Consistent marginals for the spin-(½, 3/2) Heisenberg ladder with staggered dimerization

Each cell n ∈ ℤ has spins aₙ and bₙ of lengths ½ and 3/2 (ħ = 1), and

H = Σₙ [bₙ·aₙ₊₁ + 0.5 aₙ·bₙ₊₁ + 0.25 aₙ·bₙ].

Bound the ground-state energy per cell, e, by requiring a cluster's density matrix to look translation invariant.

Gaps and percentages come from the printed, rounded numbers, unless stated otherwise.

On the consecutive sites a₁, b₁, a₂, b₂, a₃, b₃ (written a₁…b₃), sharing each term equally among its copies gives

K = (1/2) (b₁·a₂ + b₂·a₃) + (1/4) (a₁·b₂ + a₂·b₃) + (1/12) (a₁·b₁ + a₂·b₂ + a₃·b₃),

whose translates add up to H. The lowest sectors of K begin at −1.525 for total spin 1 (21 multiplets), −1.667 for 2 (25) and −1.817 for 3 (20). So e ≥ −1.817 (bounds are verified and rounded outwards). Averaged over translations, the true state has the same reduced density matrix (marginal) on a₁…b₂ and a₂…b₃, and minimizing ⟨K⟩ under that condition raises the bound to −1.686. To see what matters, each row below requires one more operator to have the same mean on all its copies in the cluster. Each was picked for its gain and simplicity, from up to 13 tried at that step.

operator | copies' means in the previous optimal density matrix | e ≥ | part of the full gain so far | lost if only this row is dropped (from unrounded values)
aₙ·bₙ₊₁ | −1.17, −0.79 | −1.779 | 29% | 55%
bₙ·aₙ₊₁ | −1.03, −1.23 | −1.739 | 60% | 40%
aₙ·bₙ | −1.05, −0.57, −0.81 | −1.692 | 95% | 29%
(aₙ·aₙ₊₁)(bₙ·bₙ₊₁) | 0.448, 0.505 | −1.690 | 97% | 3%
bₙ·bₙ₊₁ | 2.075, 2.152 | −1.686 | 100% | 2%

The multipliers of these conditions add terms that cancel between translates. Rounded, they give the certificate

K′ = 0.96 b₁·a₂ + 0.04 b₂·a₃ − 0.01 a₁·b₂ + 0.51 a₂·b₃ − 0.04 a₁·b₁ + 0.28 a₂·b₂ + 0.01 a₃·b₃ − 0.09 (a₁·a₂)(b₁·b₂) + 0.09 (a₂·a₃)(b₂·b₃) − 0.05 b₁·b₂ + 0.05 b₂·b₃.

The lowest sectors of K′ begin at −1.686 for total spin 3, −1.6882 for 4 and −1.678 for 5. So e ≥ −1.689. The last row's −1.686 uses the multipliers before rounding, in a separate certificate.

Matrix-product states of bond dimension χ give e ≤ −1.604 (χ = 2), −1.664 (χ = 4) and −1.666 (χ = 8 to 32). The best product state found has −1.313, so the correlation energy is about 0.353. The table's three lower bounds impose no condition, equal means for the terms of H, and equal marginals. The gap from the third to −1.666 is given relative to the correlation energy.

best cluster tried of each length | states | no condition | terms of H | marginals | gap | time
a₁…b₂ | 64 | −1.983 | −1.980 | −1.980 | 89% | 0.5 s
b₁…b₃ | 256 | −1.754 | −1.692 | −1.690 | 6.8% | 0.2 s
a₁…b₃ | 512 | −1.817 | −1.692 | −1.686 | 5.7% | 0.3 s
b₁…b₄ | 2048 | −1.711 | −1.685 | −1.680 | 4.0% | 0.8 s
a₁…b₄ | 4096 | −1.760 | −1.684 | −1.680 | 4.0% | 2 s

Hence −1.680 ≤ e ≤ −1.666. The lower bound comes from the marginals on a₁…b₄, by a separate certificate that is not printed. On a₁…b₄, operators outside H close 22% of the gap left at −1.684.

uncertified mean | optimum on 6 spins | on 8 | trial state
bₙ·aₙ₊₁ | −1.110 | −1.114 | −1.113
aₙ·bₙ₊₁ | −0.808 | −0.809 | −0.778
aₙ·bₙ | −0.683 | −0.645 | −0.658
(aₙ·aₙ₊₁)(bₙ·bₙ₊₁) | 0.487 | 0.420 | 0.410
bₙ·bₙ₊₁ | 2.112 | 2.010 | 2.015

The optimum has entropy 3.22 bits on a₁…b₃ but 3.30 on a₁…b₂, a drop that no translation-invariant state can have. On a₁…b₄ the drop is 0.60 bits.

With coefficient g on O = aₙ·bₙ, equal marginals within b₁…b₄ and freshly optimized trial states with χ ≤ 16 give:

g | e ≥ | e ≤ | product state | gap | ⟨O⟩ at the optimum | in the trial state
0.125 | −1.605 | −1.589 | −1.219 | 4.3% | −0.548 | −0.566
0.25 | −1.680 | −1.666 | −1.313 | 4.0% | −0.646 | −0.658
0.375 | −1.766 | −1.753 | −1.406 | 3.7% | −0.725 | −0.734
0.5 | −1.861 | −1.849 | −1.500 | 3.4% | −0.791 | −0.797
0.75 | −2.0714 | −2.0616 | −1.6875 | 2.6% | −0.891 | −0.896